Band bottom of a rectangular array of quantum dots with plane group p2mg

A particle in the infinite continuum has H = −∇²/(4π²) + V. The cell is spanned by perpendicular vectors of lengths 1 and 1.25. With centres in fractional coordinates, V = −5 in discs of radius 0.28 centred at (1/4, 0.2) and (3/4, 0.8); and V = 0 elsewhere. Bound its least energy E₀.

Bounds are rounded outwards (lower ones down, upper ones up), and each term in a sum's upper bound is rounded up. Percentage widths come from the printed numbers.

The discs fill f = 2×π×0.28²/1.25 ≈ 0.39408 of the cell. So ⟨V⟩ ≈ −1.9704, its variance is σ² ≈ 5.970, and −5 ≤ E₀ ≤ −1.97. Wave vectors are listed in the reciprocal basis, so exp(2πi G·r) is periodic for integers G = (h, j), and |G|² = h² + 0.64j². The ground state is periodic, and every wave but the constant has kinetic energy t = |G|² ≥ 0.64. Temple's bound fails, since 0.64 − 5 doesn't exceed ⟨V⟩. Capping all those t at 0.64 lowers H to 0.64 + V minus 0.64 times the projector on the constant. So E is a lower bound if 0.64 + V − E is positive, with harmonic mean at least 0.64. At E = −4.64 that mean is 1/(0.39408/0.28 + 0.60592/5.28) ≈ 0.657.

The Fourier coefficients are V(G) = V f F S, where F = 2J₁(x)/x at x = 2π|G| × radius, and S is the mean of exp(−2πi G·r) over the centres. Let w sum |V(G)|² over a set of equivalent G, so that by Parseval the w total σ². Among the first shells, it vanishes for (1, 0). Off the constant, H ≥ t − 5, so by the Schur complement any E below −4.36 with Σ w/(t − 5 − E) ≤ ⟨V⟩ − E is a lower bound. Try E = −5.05, with F and w calculated from unrounded values:

G | count | t | x | F | S | w | w/(t + 0.05) ≤
(0, 1) | 2 | 0.64 | 1.41 | 0.772 | 0.309 | 0.4419 | 0.641
(1, 1) | 4 | 1.64 | 2.25 | 0.486 | −0.951 | 3.323 | 1.967
(0, 2) | 2 | 2.56 | 2.81 | 0.288 | −0.809 | 0.4203 | 0.162
(1, 2) | 4 | 3.56 | 3.32 | 0.128 | −0.588 | 0.0881 | 0.025
(2, 0) | 2 | 4 | 3.52 | 0.074 | −1 | 0.0421 | 0.011
(2, 1) | 4 | 4.64 | 3.79 | 0.009 | −0.309 | 0.000120 | 0.001
(0, 3) | 2 | 5.76 | 4.22 | −0.069 | −0.809 | 0.0244 | 0.005

The remaining 1.63, or 27% of σ², has t ≥ 6.56 and adds at most 0.247. The total, 3.059, is under ⟨V⟩ − E ≥ 3.079, so E₀ ≥ −5.05, which is worse than −4.64, and even than min V.

In real space, cut out a disc of radius 0.353 around each dot, with a free (Neumann) wall, which can only lower the energy. These don't overlap, and H ≥ 0 between them. At E = −4 the radial solution J₀(qr) has q ≈ 6.2832, no node, and u′/u ≈ −10.030 at r = 0.28. The outer solution, with decay rate 12.566 and no slope at the wall, has the lower value −10.031 there. Joined, they make a positive u with Hu ≥ Eu, so E₀ ≥ −4, which is better than −4.64.

Now keep all waves below t = Λ, and write [g] for a function's matrix in them. Schur's bound subtracts ([V²] − [V]²)/(Λ − 5 − E) from [V]. Capping the kinetic energy at Λ replaces [V] by [1/(Λ + V − E)]⁻¹ − Λ + E, since a positive g is at least [1/g]⁻¹. Either way, E is a lower bound if t plus that matrix has no eigenvalue below E.

waves | Λ | Ritz (upper) | Schur | capped | width/(⟨V⟩ − E₀) | time
1 | 0.640 | −1.97 | −5.89 | −4.64 | 140% | 6 ms
9 | 2.56 | −3.45 | −4.88 | −4.08 | 33% | 6 ms
23 | 6.56 | −3.844 | −3.984 | −3.936 | 4.8% | 7 ms
71 | 18.6 | −3.869 | −3.893 | −3.890 | 1.1% | 15 ms
199 | 51.6 | −3.8743 | −3.8795 | −3.8792 | 0.26% | 73 ms
603 | 153 | −3.87572 | −3.87666 | −3.87665 | 0.049% | 0.8 s

So −3.87665 ≤ E₀ ≤ −3.87572. From 71 waves on, the width falls about as Λ^−1.5. The Ritz state has kinetic energy 0.79, and 93% of its weight in the discs, which fill 39%.

Second-order perturbation theory has Σw/t ≈ 0.690 + 2.026 + 0.164 + 0.025 + 0.011 + 3×10⁻⁵ + 0.004, plus at most 0.249. Its energy, in [−5.14, −4.89], is provably too low.

At other strengths:

V scaled by | ⟨V⟩ | capped, one wave | E₀ from 199 waves
−1 | 1.97 | 0.23 | [0.640, 0.644]
0.25 | −0.49 | −0.95 | [−0.681, −0.679]
1 | −1.97 | −4.64 | [−3.8792, −3.8743]
4 | −7.88 | −19.62 | [−18.551, −18.527]